Raising a lower bound for paired electrons, a few operators at a time: 8 electrons in 6 orbitals of nitric acid

Nitric acid (HNO₃, SMILES O[N+](=O)[O-], with its heavy atoms numbered from the left). It lies in the xy plane. Bond lengths in Å: O1–N 1.39; N–O3 1.19; N–O4 1.17. We keep 8 electrons in 6 delocalized RHF/6-31G* orbitals, named by their main parts, and freeze the other 24. Filled in the mean field: 1 = σ(O1–N), 2 = πz(N–O4), 3 = σ(O1–N) + p(O3) − p(O4), 4 = p(O3) + p(O4). Empty: 5 = πz*(O3–N–O4), 6 = σ*(O1–N).

We keep only the states in which every orbital is empty or holds a pair (seniority zero), so that each orbital is a pseudospin. Let b_p remove the pair from orbital p, and n_p = b_p†b_p. Operators on different orbitals commute, b_p b_p = 0 and b_p b_p† = 1 − n_p. Then H = Σ ε_p n_p + Σ_(p<q) [V_pq n_p n_q + K_pq (b_p†b_q + b_q†b_p)], where ε is the energy of a pair, V the repulsion of two pairs and K the exchange integral. It is defined by these rounded values, in millihartree, and any others are zero.
ε1 = −7264, ε2 = −6949, ε3 = −6248, ε4 = −6248, ε5 = −6192, ε6 = −5295
V12 = 1544, V13 = 1442, V14 = 1320, V15 = 1844, V16 = 2384, V23 = 1675, V24 = 1820, V25 = 1721, V26 = 1559, V34 = 1493, V35 = 1701, V36 = 1466, V45 = 1746, V46 = 1340, V56 = 1869
K12 = 9, K13 = 63, K14 = 25, K15 = 20, K16 = 182, K23 = 13, K24 = 16, K25 = 136, K26 = 8, K34 = 225, K35 = 9, K36 = 52, K45 = 10, K46 = 22, K56 = 24

E₀ is the lowest energy of this H for 4 pairs. Leaving out states can only raise the energy, so a lower bound for this H is not one for the whole active space. ⟨H⟩ is linear in the moments, the expectation values of normal-ordered products. As H is real, we can take the state to be real, so that a product and its adjoint have the same moment. Minimizing ⟨H⟩ over all values of the moments that meet a chosen set of necessary conditions is a semidefinite program, and gives a lower bound (the moment or sum-of-squares hierarchy, or bootstrap).

The conditions that we impose are:
- Products of occupations have the moments of some probability distribution over determinants with 4 pairs. Any other moment has the box bounds ±0.5.
- The square O†O has ⟨O†O⟩ ≥ 0 for every real combination O of the operators in a chosen basis, so that their moment matrix ⟨A†B⟩ is positive semidefinite. The basis can hold products of b, b† and n on up to two orbitals. The matrix has a block for each change in the number of pairs: b (with nb), b† (with nb†), b†b (with 1, n and nn), bb and b†b†. A moment enters the program when it first appears in H or in a condition, so a larger basis can bring new unknowns. So we test a candidate on the known part of its matrix, leaving out the operators whose products with it are new moments.

This H is small enough to diagonalize, so we do that first. To make a trial state, we take the main kets of the exact lowest state, and optimize and round their amplitudes. This trial state, which we don't normalize, gives an upper bound. Its kets list the orbitals that hold a pair.
ψ = 100|1 2 3 4⟩ − 13|1 3 4 5⟩ − 9|2 3 4 6⟩ − 3|1 2 4 6⟩ + |3 4 5 6⟩
Its energy is U ≈ −17450.449, and its correlation energy, counted from its first ket, is 35. The orbitals hold 1.98, 1.97, 2.00, 2.00, 0.03 and 0.02 electrons. By the gap we mean U minus the lower bound, and by a gain or loss a rise or fall of the lower bound. We also use E₀ to judge our progress and decide when to stop.

We start with these operators in the basis:
Block b: b1, b2, b3, b4, b5, b6
The bound is then −17779.

At each step we look for single operators or small groups that would rule out the current minimizer, and shortlist them, mainly by cheap estimates that use ψ. We try each candidate by solving again, and keep the one that raises the bound most per operator. Those that we show or work through are picked afterwards: the winner, and a sample that favours large gains and violations. Choices are made before rounding, and ties or very near ties are broken arbitrarily. Gains, losses and computed bounds follow from the rounded gaps, so a very small gain or loss shows as zero. Moments, matrix entries, weights and other diagnostics are each rounded from unrounded values, so they can disagree in the last digits, or show as zero when small. Numbers are computed in floating point unless they are called proved. Proved bounds are rounded outwards, and the windows between them come from the printed numbers, as do percentages. By the minimizer we mean the optimal moments, taken near their analytic centre if they aren't unique.

The dual solution is a certificate: it writes ⟨H⟩ as the bound plus nonnegative terms, such as weighted squares. A term's slack is its value in ψ, so the slacks add up to the gap and show where the bound, or ψ, falls short. In a tight certificate, an operator's square can therefore have a large weight only if the operator nearly annihilates ψ. A certificate's split into squares isn't unique, so squares that we quote in different places can come from different splits.

Step 1. The gap is 329. We try 26 candidates, and show 13.
Terms with most slack, taking at most one from each block: 388(0.5 + ⟨b3†b4⟩) has 194; the square of b4 + 0.96 b3 + 0.78 b1 + 0.63 b6 + … with weight 32 has 82.
(a) The minimizer has ⟨b3†b4⟩ = −0.5 (0.00 in ψ; coefficient 450 in ⟨H⟩, counting every term with this moment), ⟨n3⟩ = 0.99 and ⟨n4⟩ = 0.96. For O = b3† + b4†,
⟨O†O⟩ = [1 − ⟨n3⟩] + [1 − ⟨n4⟩] + 2⟨b3†b4⟩ = 0.01 + 0.04 − 1.00 = −0.95, against less than 0.01 in ψ.
Adding b3† and b4† would constrain ⟨b3†b4⟩, whose box-bound term has slack 194. They gain 199.
(b) The minimizer has ⟨b1†b3⟩ = −0.5 (0.00 in ψ; coefficient 126 in ⟨H⟩), ⟨b1†b4⟩ = −0.42 (0.00 in ψ; coefficient 50 in ⟨H⟩) and ⟨n1⟩ = 1. For O = b1† + b3† + 0.9 b4†,
⟨O†O⟩ = [1 − ⟨n1⟩] + [1 − ⟨n3⟩] + 0.81[1 − ⟨n4⟩] + 2⟨b1†b3⟩ + 1.8⟨b1†b4⟩ + 1.8⟨b3†b4⟩ = 0.00 + 0.01 + 0.03 − 1.00 − 0.76 − 0.90 = −2.62, against 0.01 in ψ.
Adding b1†, b3† and b4† would constrain ⟨b3†b4⟩ and ⟨b1†b3⟩, whose box-bound terms have slack 194 + 36 = 230. They gain 273.
(c) The minimizer has ⟨n3n4⟩ = 0.96. For O = b4 − 0.9 n3b4 + 0.5 b3,
⟨O†O⟩ = ⟨n4⟩ + 0.81⟨n3n4⟩ + 0.25⟨n3⟩ − 1.8⟨n3n4⟩ + ⟨b3†b4⟩ = 0.96 + 0.78 + 0.25 − 1.73 − 0.50 = −0.24, against 0.26 in ψ.
Adding n3b4 would bring in 4 new moments. It gains 99.
Gains from other candidates: the constant and b3†b4 → 76; the constant, b3†b4 and n4 → 199; n1b3 → 43; n1b4 → 12; n3b2 → 1; n4b2 → 3; n4b3 → 98; b3† and n3b4† → 199; b4† and n4b3† → 199; n3b4† and n4b3† → 199.
We keep b3† and b4†.

Step 2. The gap is 129.9. We try 31 candidates, and show 9.
Terms with most slack: 104(0.5 + ⟨b1†b3⟩) has 52; the square of b5 + 0.71 b6 + 0.38 b2 + 0.23 b1 + … with weight 174 has 23; 36(0.5 + ⟨b1†b4⟩) has 18.
(a) The minimizer has ⟨b1†b3⟩ = −0.5 (0.00 in ψ; coefficient 126 in ⟨H⟩), ⟨n1⟩ = 1 and ⟨n3⟩ = 0.97. For O = b1† + b3†,
⟨O†O⟩ = [1 − ⟨n1⟩] + [1 − ⟨n3⟩] + 2⟨b1†b3⟩ = 0.00 + 0.03 − 1.00 = −0.97, against 0.01 in ψ.
Adding b1† would constrain ⟨b1†b3⟩ and ⟨b1†b4⟩, whose box-bound terms have slack 52 + 18 = 70. It gains 73.6.
(b) The minimizer has ⟨b2†b3⟩ = −0.5 (0.00 in ψ; coefficient 26 in ⟨H⟩) and ⟨n2⟩ = 1. For O = b2† + b3†,
⟨O†O⟩ = [1 − ⟨n2⟩] + [1 − ⟨n3⟩] + 2⟨b2†b3⟩ = 0.00 + 0.03 − 1.00 = −0.97, against 0.02 in ψ.
Adding b2† would constrain ⟨b2†b4⟩ and ⟨b2†b3⟩, whose box-bound terms have slack 10 + 7 = 17. It gains 19.8.
Gains from other candidates: n1, b1†b3 and n1n3 → 53.0; b3†b1, n3 and n1n3 → 53.0; n1b3 → 49.2; n3b2 → 4.8; n4b2 → 5.9; n3b1† → 53.0; n4b1† → 19.1.
We keep b1†.

Step 3. The gap is 56.3. We try 28 candidates, and show 10.
Terms with most slack: 26(0.5 + ⟨b2†b4⟩) has 13; the square of b5 + 0.39 b6 + 0.27 b2 + 0.09 b1 + … with weight 476 has 11.
(a) The minimizer has ⟨b1†b2⟩ = −0.5 (0.00 in ψ; coefficient 18 in ⟨H⟩), ⟨n1⟩ = 1.00 and ⟨n2⟩ = 1. For O = b1† + b2†,
⟨O†O⟩ = [1 − ⟨n1⟩] + [1 − ⟨n2⟩] + 2⟨b1†b2⟩ = 0.00 + 0.00 − 1.00 = −1.00, against 0.02 in ψ.
Adding b2† would constrain ⟨b2†b4⟩, ⟨b2†b3⟩ and ⟨b1†b2⟩, whose box-bound terms have slack 13 + 10 + 3 = 26. It gains 27.1.
(b) The minimizer has ⟨b2†b3⟩ = −0.5 (0.00 in ψ; coefficient 26 in ⟨H⟩), ⟨n3⟩ = 0.97 and ⟨n2n3⟩ = 0.97. For O = b3† + n3b2†,
⟨O†O⟩ = [1 − ⟨n3⟩] + [⟨n3⟩ − ⟨n2n3⟩] + 2⟨b2†b3⟩ = 0.03 + 0.00 − 1.00 = −0.97, against 0.02 in ψ.
Adding n3b2† would bring in the new moments ⟨n3b1†b2⟩ and ⟨n3b2†b4⟩, and constrain ⟨b2†b3⟩, whose box-bound term has slack 10. It gains 10.5.
(c) The minimizer has ⟨b2†b4⟩ = −0.5 (0.00 in ψ; coefficient 32 in ⟨H⟩), ⟨n4⟩ = 0.96 and ⟨n2n4⟩ = 0.96. For O = b4 − 0.9 n2b4 + 0.4 b2,
⟨O†O⟩ = ⟨n4⟩ + 0.81⟨n2n4⟩ + 0.16⟨n2⟩ − 1.8⟨n2n4⟩ + 0.8⟨b2†b4⟩ = 0.96 + 0.78 + 0.16 − 1.73 − 0.40 = −0.23, against 0.18 in ψ.
Adding n2b4 would bring in 4 new moments. It gains 12.9.
Gains from other candidates: the constant, n2 and b4†b2 → 13.2; n2 and b2†b4 → 12.9; n2b1 → 3.3; n2b5 → 16.0; n4b2 → 7.5; n1b2† → 3.3; n2b5† and n5b2† → 16.0.
We keep b2†.

In tables, O combines the new operators, and perhaps some already in the basis, so that its square has a negative average at the minimizer.

Step 4. The gap is 29.23. We try 15 candidates, and show 6.
The minimizer has ⟨b1†b6⟩ = −0.13 (−0.09 in ψ; coefficient 364 in ⟨H⟩), ⟨n1⟩ = 1.000 (0.992 in ψ) and ⟨n6⟩ = 0.02. For O = b1† + 0.1 b6†,
⟨O†O⟩ = [1 − ⟨n1⟩] + 0.01[1 − ⟨n6⟩] + 0.2⟨b1†b6⟩ = 0.0000 + 0.0098 − 0.0260 = −0.0162, against 0.0001 in ψ.
Adding b6† gains 8.75.
Other candidates:
add | O | ⟨O†O⟩ | in ψ | gain
n2, b2†b5 | b2†b5 + 0.3 n2 | −0.074 | 0.029 | 20.45
n2b5 | b5 − 0.6 n2b5 + 0.3 b2 | −0.062 | 0.029 | 20.45
b5† | b2† + 0.3 b5† | −0.081 | 0.029 | 18.42
b5†, n5b2† | b2† + n5b2† + 0.5 b5† | −0.32 | 0.057 | 21.22
n2b5† | b2† + 0.3 n2b5† | −0.081 | 0.029 | 17.87
We keep n2b5. The new certificate has n2b5 in the square of b5 − n2b5 + 0.13 b2, with weight 619.

Step 5. The gap is 8.78. We try 16 candidates, and show 10.
(a) The minimizer has ⟨n1⟩ = 0.9999 (0.992 in ψ), ⟨b1†b6⟩ = −0.13 (−0.09 in ψ; coefficient 364 in ⟨H⟩) and ⟨n1n6⟩ = 0.02. For O = n1 − 0.1 b6†b1 − 1,
⟨O†O⟩ = ⟨n1⟩ + 0.01[⟨n1⟩ − ⟨n1n6⟩] + 1 − 2⟨n1⟩ + 0.2⟨b1†b6⟩ = 0.9999 + 0.0098 + 1.0000 − 1.9998 − 0.0260 = −0.0161, against 0.0001 in ψ.
Adding the constant, n1 and b6†b1 gains 6.29.
(b) The minimizer has ⟨n6⟩ = 0.02. For O = b1† + 0.1 b6†,
⟨O†O⟩ = [1 − ⟨n1⟩] + 0.01[1 − ⟨n6⟩] + 0.2⟨b1†b6⟩ = 0.0001 + 0.0098 − 0.0260 = −0.0161, against 0.0001 in ψ.
Adding b6† gains 7.52.
(c) The minimizer has ⟨n1n6⟩ = 0.017 (0.001 in ψ) and ⟨n6⟩ = 0.017. For O = b1†b6 + 0.1 n1,
⟨O†O⟩ = [⟨n6⟩ − ⟨n1n6⟩] + 0.01⟨n1⟩ + 0.2⟨b1†b6⟩ = 0.0000 + 0.0100 − 0.0260 = −0.0160, against 0.0001 in ψ.
Adding n1 and b1†b6 gains 6.28.
Gains from other candidates: the constant and b1†b6 → 6.23; n1b5 → 0.28; n1b6 → 6.28; b5† → 0.77; n1b5† → 0.28; n1b6† → 6.29; n2b5† → 0.62.
We keep b6†. To see why b1† and b6† go together, note that b1†|2 3 4 6⟩ = b6†|1 2 3 4⟩. These kets have amplitudes −9 and 100 in ψ, so they cancel in b1† + 0.09 b6†. Its square averages to 0.000003 in ψ, against 0.0080 for b1† alone. The new certificate has b6† in the square of b1† + 0.24 b3† + 0.16 b4† + 0.1 b6† + …, with weight 647, and its cross terms with b6† supply 124 of the coefficient 364 of ⟨b1†b6⟩ in ⟨H⟩.

Step 6. The gap is 1.258. We try 15 candidates, and show 7.
Slack in each block or other part of the certificate, leaving out any that rounds to zero: b 1.21, b† 0.05.
Terms with most slack: the square of b5 + 0.17 b6 + 0.13 b2 + 0.05 b1 + … with weight 497 has 1.02.
(a) The minimizer has ⟨b2†b4⟩ = −0.0049 (0.000 in ψ; coefficient 32 in ⟨H⟩), ⟨b4†b5⟩ = −0.020 (0.000 in ψ; coefficient 20 in ⟨H⟩), ⟨n2⟩ = 0.983, ⟨n4⟩ = 0.999, ⟨n5⟩ = 0.02 and ⟨b2†b5⟩ = −0.130. For O = b2† + 0.9 b4† + 0.15 b5†,
⟨O†O⟩ = [1 − ⟨n2⟩] + 0.81[1 − ⟨n4⟩] + 0.0225[1 − ⟨n5⟩] + 1.8⟨b2†b4⟩ + 0.3⟨b2†b5⟩ + 0.27⟨b4†b5⟩ = 0.0170 + 0.0008 + 0.0221 − 0.0088 − 0.0390 − 0.0054 = −0.0133, against 0.0004 in ψ.
Adding b5† gains 0.716.
(b) The minimizer has ⟨n2b1†b5⟩ = −0.037 (0.00 in ψ; coefficient 0 in ⟨H⟩), ⟨n1n5⟩ = 0.0193 (0.0165 in ψ), ⟨n5⟩ = 0.0193 and ⟨n1n2⟩ = 0.98. For O = b1†b5 + 0.04 n1n2,
⟨O†O⟩ = [⟨n5⟩ − ⟨n1n5⟩] + 0.0016⟨n1n2⟩ + 0.08⟨n2b1†b5⟩ = 0.00000 + 0.00157 − 0.00296 = −0.00139, against 0.0017 in ψ.
Adding b1†b5 and n1n2 gains 0.004.
Gains from other candidates: the constant and b1†b5 → 0.004; n1 and b1†b5 → 0.004; n1b5 → 0.004; n1b5† and n5b1† → 0.004; n2b5† → 0.517.
We keep b5†. Note that b2†|1 3 4 5⟩ = b5†|1 2 3 4⟩. These kets have amplitudes −13 and 100 in ψ, so they cancel in b2† + 0.13 b5†. Its square averages to 0.00002 in ψ, against 0.017 for b2† alone. The new certificate has b5† in the square of b2† + 0.14 b1† + 0.14 b5† + 0.08 b4† + …, with weight 935, and its cross terms with b5† supply 252 of the coefficient 272 of ⟨b2†b5⟩ in ⟨H⟩.

With 7 operators added, the bound is −17450.991 and the gap is 0.542. We stop here, because little is left to gain in this way.

Gains from completing one block: b†b → 0.131; b → 0.129; b† → 0.130; bb → 0.000; b†b† → 0.000.
Putting every allowed operator into the basis would leave a gap of 0.411.

To see which of the first 5 choices still matter, we take each out of the final basis in turn:
operators | gain when added | loss if removed now
b3†, b4† | 199 | 314
b1† | 73.6 | 89.7
b2† | 27.1 | 30.0
n2b5 | 20.45 | 0.048
b6† | 7.52 | 7.47

For a proof in whole numbers, we take the conditions that we chose, and leave out operators or split blocks wherever that loses little. We then search for whole numbers near their sum-of-squares certificate for 20⟨H⟩, by lattice reduction and simulated annealing, having found nothing good enough for 10⟨H⟩. Each Gram matrix Z below is given by its lower triangle. It is positive semidefinite, since in Gaussian elimination every pivot is positive, and so Σ Z_AB ⟨A†B⟩ ≥ 0.

b6: 18860
b5: 439 9008
n2b5: 0 −8113 8273
b2: 101 1196 −1070 159
b1: 1652 54 0 11 145
b3: 512 21 0 4 45 14
b4: 180 19 0 3 16 5 2
Pivots: 18860, 8998, 958, 0.07, 0.06, 0.02, 0.04

b1†: 22027
b3†: 1215 13709
b4†: 484 4495 12097
b2†: 169 256 317 11532
b5†: 346 159 181 1524 208
b6†: 1988 528 260 59 41 193
Pivots: 22027, 13642, 10623, 11521, 0.11, 0.05

Subtract the averages of all these from 20⟨H⟩. For example, these coefficients of 20⟨H⟩ split as follows:
⟨b1†b2⟩: 360 = 22 (b) + 338 (b†)
⟨b1†b3⟩: 2520 = 90 (b) + 2430 (b†)
⟨b1†b4⟩: 1000 = 32 (b) + 968 (b†)
⟨b1†b5⟩: 800 = 108 (b) + 692 (b†)
⟨b1†b6⟩: 7280 = 3304 (b) + 3976 (b†)
⟨b2†b3⟩: 520 = 8 (b) + 512 (b†)
⟨b2†b4⟩: 640 = 6 (b) + 634 (b†)
⟨b2†b5⟩: 5440 = 2392 (b) + 3048 (b†)
⟨b2†b6⟩: 320 = 202 (b) + 118 (b†)
⟨b3†b6⟩: 2080 = 1024 (b) + 1056 (b†)
The part of the remainder that has only occupations is −59766 − 123398⟨n1⟩ − 127607⟨n2⟩ − 111265⟨n3⟩ − 112865⟨n4⟩ − 132640⟨n5⟩ − 124567⟨n6⟩ + 30880⟨n1n2⟩ + 28840⟨n1n3⟩ + 26400⟨n1n4⟩ + 36880⟨n1n5⟩ + 47680⟨n1n6⟩ + 33500⟨n2n3⟩ + 36400⟨n2n4⟩ + 42373⟨n2n5⟩ + 31180⟨n2n6⟩ + 29860⟨n3n4⟩ + 34020⟨n3n5⟩ + 29320⟨n3n6⟩ + 34920⟨n4n5⟩ + 26800⟨n4n6⟩ + 37380⟨n5n6⟩.
Its lowest values on determinants are −349021 on n1n2n3n4, −349014 on n1n3n4n5, −349010 on n2n3n4n6, −348863 on n1n2n4n6, −348803 on n3n4n5n6 and −348423 on n1n2n4n5.
Every other moment cancels.
So E₀ ≥ −349021/20. The computed bound was −17450.991, so this shorter proof gives up 0.059.

With the trial state, we have proved −17451.050 ≤ E₀ ≤ −17450.449, a window of 0.601, or 1.7% of ψ's correlation energy. Our earlier diagonalization gave E₀ ≈ −17450.861, so the lower bound is off by 0.189 and the upper by 0.412.